Lowest level of a polyomino of 15 squares with free, repulsive and attractive walls

· · · A · ·
B C D E · ·
F G H I J K
L M N O · ·

In the union of these 15 unit squares, a particle has the energy ∫|∇ψ|² + ∮αψ², so that ∂ψ/∂n + αψ = 0 on the boundary. Here α = −1 along the top of BCD and the bottom of JK; α = 0.5 along the bottom of LMNO, the top of JK and the right of K; and α = 0 (free, or Neumann) on every other wall. Bound the lowest eigenvalue λ, in the continuum, and decide its sign. How does λ respond to a change of one wall?

Bounds are rounded outwards (lower ones down, upper ones up). Gaps come from the printed numbers.

A constant ψ gives λ ≤ (0.5×7 − 1×5)/15 = −1/10. Along a straight run of squares, the energy per unit probability is at least the lowest level of an interval with the same length and end coefficients.

direction | runs | length | α at the ends | level ≥
along x | A | 1 | 0, 0 | 0
along x | BCDE, LMNO | 4 | 0, 0 | 0
along x | FGHIJK | 6 | 0, 0.5 | 0.039
along y | AEIO | 4 | 0, 0.5 | 0.072
along y | BFL, CGM, DHN | 3 | −1, 0.5 | −1.004
along y | J, K | 1 | −1, 0.5 | −1.184

No square's two runs are cheaper than J's, so slicing gives λ ≥ −1.145.

From above, try a piecewise bilinear ψ with these corner values:

 ·  ·  ·  2  2  ·  ·
20 18 13  4  2  ·  ·
 7  7  5  3  2  1  1
 3  3  2  1  2  2  2
 1  1  1  1  1  ·  ·

Summed over A to O, ∫|∇ψ|² = (16 + 874 + 624 + 352 + 16 + 96 + 88 + 52 + 10 + 4 + 6 + 24 + 16 + 4 + 4)/6 = 1093/3 and ∫ψ² = (232 + 6520 + 4470 + 1570 + 280 + 948 + 694 + 298 + 148 + 112 + 84 + 156 + 118 + 58 + 58)/36 = 7873/18. The integral of ψ² is 2072/3 where α = −1 and 29/3 where α = 0.5. So λ ≤ −5787/7873 ≤ −0.7350.

Hersch's method gives each shared edge its own number p, and adds p∫ψ² over that edge to the energy on one side and −p∫ψ² on the other, which changes nothing in total. Each square then separates into intervals with these Robin coefficients at their ends (α at walls), and λ is at least the lowest square's level. The table gives each interval's two coefficients and its ground state, with rounded constants and coordinates measured within the square, and adds up the exact levels, each rounded down.

square | x ends: ground state | y ends: ground state | level ≥
A | (0, 0): 1 | (−0.66, 0): cosh(0.913(1−y)) | −0.835
B | (0, 0.17): cos(0.401x) | (0.98, −1): cosh(1.00y + 2.2) | 0.160 − 1.007 = −0.847
C | (−0.17, 0.42): cos(0.406x + 0.40) | (0.97, −1): cosh(1.00y + 2.0) | 0.164 − 1.010 = −0.846
D | (−0.42, 1.2): sin(0.467(1−x) + 0.37) | (0.83, −1): cosh(1.03y + 1.1) | 0.218 − 1.057 = −0.839
E | (−1.2, 0): cosh(1.37(1−x)) | (0.49, 0.66): cos(1.02y − 0.45) | −1.869 + 1.042 = −0.827
F | (0, 0.17): cos(0.401x) | (0.9, −0.98): cosh(0.993y + 1.5) | 0.160 − 0.987 = −0.827
G | (−0.17, 0.38): cos(0.369x + 0.43) | (0.87, −0.97): cosh(0.987y + 1.4) | 0.135 − 0.975 = −0.840
H | (−0.38, 0.4): sinh(0.362(1−x) + 1.5) | (0.77, −0.83): cosh(0.844y + 1.5) | −0.132 − 0.713 = −0.845
I | (−0.4, −0.29): cosh(0.858(1−x) − 0.35) | (0.73, −0.49): sinh(0.330y + 0.49) | −0.736 − 0.110 = −0.846
J | (0.29, 0.07): cos(0.582x − 0.46) | (−1, 0.5): cosh(1.09(1−y) + 0.50) | 0.338 − 1.184 = −0.846
K | (−0.07, 0.5): cos(0.587x + 0.12) | (−1, 0.5): cosh(1.09(1−y) + 0.50) | 0.344 − 1.184 = −0.840
L | (0, 0.15): cos(0.378x) | (0.5, −0.9): cosh(0.986y + 0.56) | 0.142 − 0.972 = −0.830
M | (−0.15, 0.26): cos(0.262x + 0.52) | (0.5, −0.87): cosh(0.955y + 0.58) | 0.068 − 0.912 = −0.844
N | (−0.26, 0.19): cosh(0.350(1−x) + 0.61) | (0.5, −0.77): cosh(0.847y + 0.68) | −0.123 − 0.717 = −0.840
O | (−0.19, 0): cosh(0.450(1−x)) | (0.5, −0.73): cosh(0.801y + 0.73) | −0.203 − 0.643 = −0.846

Hence λ ≥ −0.847, set by B. Subdividing tightens this. Each row below uses the optimal p on its grid for the lower bound, and Rayleigh–Ritz with piecewise biquadratic functions for the upper one. The best trial state's kinetic energy is 1.04. Graded parts grow as 1:3:5:… from both ends.

parts per side | numbers p | functions | lower | upper | gap/kinetic energy | time
1 | 20 | 81 | −0.843 | −0.823 | 1.9% | 6 ms
2 equal | 100 | 281 | −0.8341 | −0.8268 | 0.70% | 10 ms
4 graded | 440 | 1041 | −0.8301 | −0.8280 | 0.20% | 30 ms
8 graded | 1840 | 4001 | −0.82883 | −0.82829 | 0.052% | 0.1 s
16 graded | 7520 | 15681 | −0.82847 | −0.82832 | 0.014% | 0.6 s

The attraction pulls λ below zero, which the constant trial state is the first to prove.

With a single wall changed, the same two methods give these enclosures of λ, for seven of the ten walls.

wall | α | lower | upper
top of BCD | −1 → 0 | −0.4988 | −0.4980
bottom of JK | −1 → 0 | −0.8242 | −0.8239
bottom of LMNO | 0.5 → 0 | −0.8370 | −0.8366
right of K | 0.5 → 0 | −0.8457 | −0.8452
top of JK | 0.5 → 0 | −0.8405 | −0.8401
right of AE | 0 → ∞ | −0.8075 | −0.8070
top of A | 0 → ∞ | −0.8205 | −0.8201